Ising model on the A15 lattice, with J₁, J₂, J₃, J₄ and J₅

The infinite A15 lattice has sites (0,0,0), (2,2,2) of type A and (0,2,−1), (2,−1,0), (2,1,0), (0,2,1), (−1,0,2), (1,0,2) of type B, repeated with periods (4,0,0), (0,4,0) and (0,0,4), with metric R² = x² + y² + z². Each site has a spin σ = ±1, and H = Σ J σᵢσⱼ, counting each pair once, with couplings labelled by symmetry class.

class | R² | example | pairs per site
1 | 4 | (2,−1,0) to (2,1,0), B–B | 3/4
2 | 5 | (0,0,0) to (2,1,0), A–B | 3
3 | 6 | (2,1,0) to (0,2,1), B–B | 3
4 | 12 | (0,0,0) to (2,2,2), A–A | 1
5 | 13 | (0,0,0) to (2,3,0), A–B | 3

Bound the ground-state energy per site, E₀, for (J₁, J₂, J₃, J₄, J₅) = (5, 2, 2, −2, 2), (−8, 4, 2, −1, −4), (6, 1, 1, 1, −1) and (5, −3, −3, 2, 4).

With spatial averages C = ⟨σᵢσⱼ⟩, the energy per site is E = (3/4)J₁C₁ + 3J₂C₂ + 3J₃C₃ + J₄C₄ + 3J₅C₅. An inequality that holds in every state of a small cluster can be averaged over all the cluster's symmetry images. That makes it a linear constraint on these moments in any configuration, periodic or not. Below, a, b, c, … are the values on a cluster's sites, in order, and brackets give the classes of their pairs. Each step adds a constraint that the last optimum violates, and minimizes E again. The steps were picked from a wider search, with the final certificate known.

For (5, 2, 2, −2, 2), E = (15/4)C₁ + 6C₂ + 6C₃ − 2C₄ + 6C₅. Term by term, E ≥ −95/4 at the moments (C₁, C₂, C₃, C₄, C₅) = (−1, −1, −1, 1, −1).
On the triangle a (0,0,0), b (2,1,0), c (3,0,2) [ab in class 2; bc in 3; ac in 5], ⟨(a+b+c)²⟩ = 3 + 2C₂ + 2C₃ + 2C₅ ≥ 1, as the sum is odd, so L₁ = 1 + C₂ + C₃ + C₅ ≥ 0. It was −2 at the last optimum; now linear programming gives E ≥ −47/4 at (−1, −1, −1, 1, 1).
On the equilateral triangle a (2,1,0), b (0,2,1), c (1,0,2) [all pairs in class 3], (a+b+c)² ≥ 1 gives L₂ = 1 + 3C₃ ≥ 0. It was −2, but (−1, −1, −1/3, 1, 1/3) still reaches −47/4.
On (0,0,0), (2,1,0), (2,3,0) [bc in 1; ab in 2; ac in 5], (a+b+c)² ≥ 1 gives L₃ = 1 + C₁ + C₂ + C₅ ≥ 0. It was −2/3; now E ≥ −37/4 at (−1/3, −1, −1/3, 1, 1/3).
On a (2,−1,0), b (0,0,0), c (2,1,0), d (1,0,2), e (3,0,2) [ac, de in 1; ab, bc, bd in 2; ad, ae, cd, ce in 3; be in 5], ⟨(a+b+c+d+e)²⟩ = 5 + 4C₁ + 6C₂ + 8C₃ + 2C₅ ≥ 1, so L₄ = 2 + 2C₁ + 3C₂ + 4C₃ + C₅ ≥ 0. It was −8/3, but (−1/3, 1/3, −1/3, 1, −1) still reaches −37/4.
On (0,0,0), (2,1,0), (2,−2,2) [ab in 2; ac in 4; bc in 5], (b+c−a)² ≥ 1 gives L₅ = 1 − C₂ − C₄ + C₅ ≥ 0. It was −4/3; now E ≥ −8 at (0, −1/2, 0, 1, −1/2).
The certificate is E + 8 = (9/4)L₁ + (15/8)L₃ + (15/16)L₄ + (15/16)L₅ + (17/16)(1 − C₄), in which no term is negative. From above, a search of periodic cells suggests σ = −1 only at (1,0,−2), (2,2,−2), (−2,−1,0), (0,0,0), (4,0,0), (0,4,0), (2,5,0), (0,2,1), (2,−2,2), (3,0,2), (−2,2,2), (2,2,2), (0,−2,3), (0,0,4), with periods (4,4,4), (4,−4,4), (−4,4,4) (32-site cell). Per cell 12 of 24, 72 of 96, 48 of 96, 0 of 32 and 72 of 96 pairs are antiparallel, which matches the optimum, so E₀ = −8.
Relative to the ordering energy (a uniformly random configuration’s energy minus this one’s), 8, the gap went 197%, 47%, 47%, 16%, 16%, 0, and dropping one constraint reopens it to 28% (L₁), 47% (L₃), 16% (L₄) or 16% (L₅). The simpler choice of σ = +1 only at (3,0,−2), (0,2,−1), (2,−1,0), (0,2,1), (1,0,2), (3,0,2), (2,1,4), with periods (4,0,0), (0,4,4), (0,4,−4) (16-site cell) has moments (0, −1/6, −1/3, 1, −1/6), so the certificate's nonzero terms are L₁ = 1/3 and L₃ = 2/3, and it lies (9/4)·(1/3) + (15/8)·(2/3) = 2 above the lower bound.

For (−8, 4, 2, −1, −4), E = −6C₁ + 12C₂ + 6C₃ − C₄ − 12C₅. With L₁ to L₅, E ≥ −33 at (1, −1, −1/3, 1, 1).
On the sites of L₃, (a+b−c)² ≥ 1 gives L₆ = 1 − C₁ + C₂ − C₅ ≥ 0. It was −2; now E ≥ −17 at (−1/3, −1/3, −1/3, 1, 1).
On the sites of L₅, (a+b−c)² ≥ 1 gives L₇ = 1 + C₂ − C₄ − C₅ ≥ 0. It was −4/3; now E ≥ −47/3 at (−1/3, −1/3, −1/3, −1/3, 1).
On the tetrahedron a (0,0,0), b (1,0,2), c (4,0,0), d (2,3,0) [ab in 2; bc, cd, da in 5], one of a ≠ b, b = c, c = d, d = a must fail. Their failure rates obey (1 + C₂)/2 + 3(1 − C₅)/2 ≥ 1, or L₈ = 2 + C₂ − 3C₅ ≥ 0. It was −4/3; now E ≥ −289/21 at (1/21, −3/7, −1/3, 1/21, 11/21).
On (0,0,0), (2,1,0), (0,2,1) [ab, ac in 2; bc in 3], (a+b+c)² ≥ 1 gives L₉ = 1 + 2C₂ + C₃ ≥ 0. It was −4/21; now E ≥ −121/9 at (1/9, −1/3, −1/3, 1/9, 5/9).
On a (0,0,0), b (2,1,0), c (0,2,1), d (1,0,2), e (2,2,2) [ab, ac, ad, be, ce, de in 2; bc, bd, cd in 3; ae in 4], ⟨(a+b+c+d+e)²⟩ = 5 + 12C₂ + 6C₃ + 2C₄ ≥ 1, so L₁₀ = 2 + 6C₂ + 3C₃ + C₄ ≥ 0. It was −8/9; now E ≥ −13 at (1/5, −1/5, −1/3, 1/5, 3/5).
On a (0,0,0), b (2,1,0), c (2,3,0), d (0,2,1), e (1,0,2), f (3,0,2), g (0,2,3) [bc, dg, ef in 1; ab, ad, ae in 2; bd, be, bf, cd, de, eg in 3; ac, af, ag in 5; bg, ce, cf, cg, df, fg in a further class 6, with R² = 14], ⟨(3a+b−c+d+e−f−g)²⟩ = 15 − 6C₁ + 18C₂ − 18C₅ ≥ 1, so L₁₁ = 7 − 3C₁ + 9C₂ − 9C₅ ≥ 0. It was −4/5; now E ≥ −37/3 at (1/3, −2/9, −1/3, 1/3, 4/9).
On a (0,2,−1), b (2,−1,0), c (0,0,0), d (2,1,0), e (0,2,1), f (−1,0,2), g (1,0,2), k (2,2,2) [ae, bd, fg in 1; ac, bc, cd, ce, cf, cg, dk, ek, gk in 2; ad, bg, de, dg, ef, eg in 3; ck in 4; ak, bk, fk in 5; ab, af, ag, be, bf, df in 6], ⟨(d+e+g+2k−a−b−c−f)²⟩ = 11 − 6C₁ + 12C₂ − 4C₄ − 12C₅ ≥ 1, so L₁₂ = 5 − 3C₁ + 6C₂ − 2C₄ − 6C₅ ≥ 0. It was −2/3; now E ≥ −12 at (1/3, −1/6, −1/3, 0, 1/2).
The certificate is E + 12 = 2L₂ + (9/4)L₆ + (3/4)L₁₁ + (1/2)L₁₂. Take σ = −1 only at (0,−2,−1), (0,2,−1), (0,0,0), (2,3,0), (2,5,0), (2,−2,2), (1,0,2), (3,0,2), (2,2,2), (0,0,4), (2,3,4), (2,5,4), (0,−2,5), (0,2,5), with periods (4,0,0), (0,8,0), (0,0,8) (32-site cell). Per cell 8 of 24, 56 of 96, 64 of 96, 16 of 32 and 24 of 96 pairs are antiparallel, which matches the optimum, so E₀ = −12.
Relative to the ordering energy, 12, the gap went 175%, 42%, 31%, 15%, 12%, 8.3%, 2.8%, 0, and dropping one constraint reopens it to 30% (L₂), 8.3% (L₆), 3.6% (L₁₁) or 2.8% (L₁₂). For general couplings the multipliers are (2J₃ − J₂ − J₅)/2 on L₂, (6J₄ + 9J₅ − 9J₁ − 3J₂)/8 on L₆, (J₂ + J₅)/2 on L₁₀, (J₁ − J₂ + 2J₄ − 5J₅)/8 on L₁₁ and (J₂ − 2J₄ + J₅)/4 on L₁₂. Varying J₂ alone, the proof holds for 4 ≤ J₂ ≤ 8.

For (6, 1, 1, 1, −1), E = (9/2)C₁ + 3C₂ + 3C₃ + C₄ − 3C₅. With L₁ to L₁₂, E ≥ −81/10 at (−1, 1/5, −1/3, −1, 11/15).
On (2,−1,0), (2,1,0), (1,0,2) [ab in 1; ac, bc in 3], (a+b+c)² ≥ 1 gives L₁₃ = 1 + C₁ + 2C₃ ≥ 0. It was −2/3; now E ≥ −47/6 at (−1, −1/6, 0, −1, 11/18).
On (2,−1,0), (0,0,0), (2,1,0) [ac in 1; ab, bc in 2], (a+b+c)² ≥ 1 gives L₁₄ = 1 + C₁ + 2C₂ ≥ 0. It was −1/3; now E ≥ −15/2 at (−1, 0, 0, −1, 2/3).
On the sites of L₃, (b+c−a)² ≥ 1 gives L₁₅ = 1 + C₁ − C₂ − C₅ ≥ 0. It was −2/3; now E ≥ −37/6 at (−7/9, −1/9, −1/9, −1, 1/3).
On the sites of L₅, (a−b+c)² ≥ 1 gives L₁₆ = 1 − C₂ + C₄ − C₅ ≥ 0. It was −2/9; now E ≥ −85/14 at (−5/7, −1/7, −1/7, −5/7, 3/7).
On (0,0,0), (4,0,0), (1,0,2) [ac in 2; bc in 5; ab in a further class 7′, with R² = 16], (a−b+c)² ≥ 1 gives 1 + C₂ − C₅ − C₇′ ≥ 0. On a (2,2,−2), b (2,−1,0), c (0,0,0), d (4,0,0), e (2,2,2) [bc, bd in 2; ac, ad, ce, de in 4; ab, be in 5; ae, cd in 7′], ⟨(a−b+c+d+e)²⟩ = 5 − 4C₂ + 8C₄ − 4C₅ + 4C₇′ ≥ 1, so 1 − C₂ + 2C₄ − C₅ + C₇′ ≥ 0. Adding these two cancels C₇′ and leaves 2 + 2C₄ − 2C₅ ≥ 0, or L₁₇ = 1 + C₄ − C₅ ≥ 0. It was −1/7; now E ≥ −6 at (−2/3, −1/6, −1/6, −1/2, 1/2).
The certificate is E + 6 = (1/2)L₁₀ + (3/4)L₁₃ + (5/4)L₁₄ + (5/2)L₁₅ + (1/2)L₁₇. Take σ = −1 only where 4x + y − z ≡ 0, 1, 2, 5, 7, 11, 12, 14 mod 16 (32-site cell). Per cell 20 of 24, 56 of 96, 56 of 96, 24 of 32 and 24 of 96 pairs are antiparallel, which matches the optimum, so E₀ = −6.
Relative to the ordering energy, 6, the gap went 35%, 31%, 25%, 2.8%, 1.2%, 0, and dropping one constraint reopens it to 1.7% (L₁₀), 8.3% (L₁₄), 14% (L₁₅) or 1.2% (L₁₇). Dropping just L₁₃ costs nothing. As C₅ = 1/2 − (1/2)L₁₀ + (3/4)L₁₃ + (3/4)L₁₄ − (3/2)L₁₅ + (1/2)L₁₇, any configuration within ε of E₀ has 1/2 − ε ≤ C₅ ≤ 1/2 + ε.

For (5, −3, −3, 2, 4), E = (15/4)C₁ − 9C₂ − 9C₃ + 2C₄ + 12C₅. With L₁ to L₁₇, E ≥ −143/4 at (−1, 1, 1, −1, −1).
On the sites of L₈, one of a = b, b ≠ c, c ≠ d, d ≠ a must fail. Their failure rates obey (1 − C₂)/2 + 3(1 + C₅)/2 ≥ 1, or L₁₈ = 2 − C₂ + 3C₅ ≥ 0. It was −2; now E ≥ −101/4 at (−1, 1/2, 1, −1, −1/2).
On the sites of L₄, ⟨(b+d+e−a−c)²⟩ = 5 + 4C₁ − 2C₂ − 8C₃ + 2C₅ ≥ 1, so L₁₉ = 2 + 2C₁ − C₂ − 4C₃ + C₅ ≥ 0. It was −5; now E ≥ −191/12 at (1, 1, 2/3, −1/3, −1/3).
On a (0,2,−1), b (0,0,0), c (−2,1,0), d (2,1,0), e (−2,3,0), f (2,3,0), g (0,4,0), k (−2,2,2), l (2,2,2), add these lines, whose means follow the arrows:
  −(bc + bd + ck + dl + eg + ek + fg + fl) → −8C₂
  −(ac + ad + ae + af) → −4C₃
  bk + bl + gk + gl → 4C₄
  2(ak + al) + be + bf + cg + dg → 8C₅
  2kl − 2bg → 0, in class 7′
Over 2⁹ states the least sum is −8, so L₂₀ = 2 − 2C₂ − C₃ + C₄ + 2C₅ ≥ 0. It was −5/3; now E ≥ −1151/92 at (−17/23, 13/23, −3/23, −1/23, −11/23).
On a (2,−1,0), b (0,0,0), c (4,0,0), d (2,1,0), e (2,3,0), f (1,0,2), g (3,0,2), k (2,2,2), add:
  ad + de + fg → 3C₁
  −(ab + ac + ek + fk + gk) → −5C₂
  −(af + ag) → −2C₃
  −(bk + ck) → −2C₄
  ak + be + bg + ce + cf → 5C₅
Over 2⁸ states the least sum is −5, so L₂₁ = 5 + 3C₁ − 5C₂ − 2C₃ − 2C₄ + 5C₅ ≥ 0. It was −48/23; now E ≥ −241/20 at (−3/5, 1/5, 0, −2/5, −3/5).
The certificate is E + 241/20 = (1/40)L₃ + (59/40)L₁₈ + (61/40)L₁₉ + (49/20)L₂₀ + (9/40)L₂₁. Take σ = −1 only where x + y − z ≡ 0, 1, 4, 7, 8 mod 10 (40-site cell). Per cell 24 of 30, 48 of 120, 60 of 120, 28 of 40 and 96 of 120 pairs are antiparallel, which matches the optimum, so E₀ = −241/20.
Relative to the ordering energy, 241/20, the gap went 197%, 110%, 32%, 3.8%, 0, and dropping one constraint reopens it to 0.046% (L₃), 11% (L₁₈), 34% (L₁₉), 32% (L₂₀) or 3.8% (L₂₁). The simpler choice of σ = −1 only at (1,0,−6), (0,2,−5), (1,0,−2), (0,2,−1), (2,−5,0), (2,−1,0), (0,0,0), (0,4,0), (2,5,0), (0,−2,1), (0,2,1), (2,−6,2), (2,−2,2), (1,0,2), (1,0,6), (2,1,8), with periods (4,0,0), (0,4,4), (0,8,−8) (32-site cell) has moments (−2/3, 1/6, −1/6, −1/2, −1/2), so the certificate's nonzero terms are L₁₈ = 1/3, L₁₉ = 2/3, L₂₀ = 1/3 and L₂₁ = 1, and it lies (59/40)·(1/3) + (61/40)·(2/3) + (49/20)·(1/3) + (9/40)·1 = 51/20 above the lower bound.

The searches whose results were kept took 0.4 s, with candidate clusters and inequalities already listed.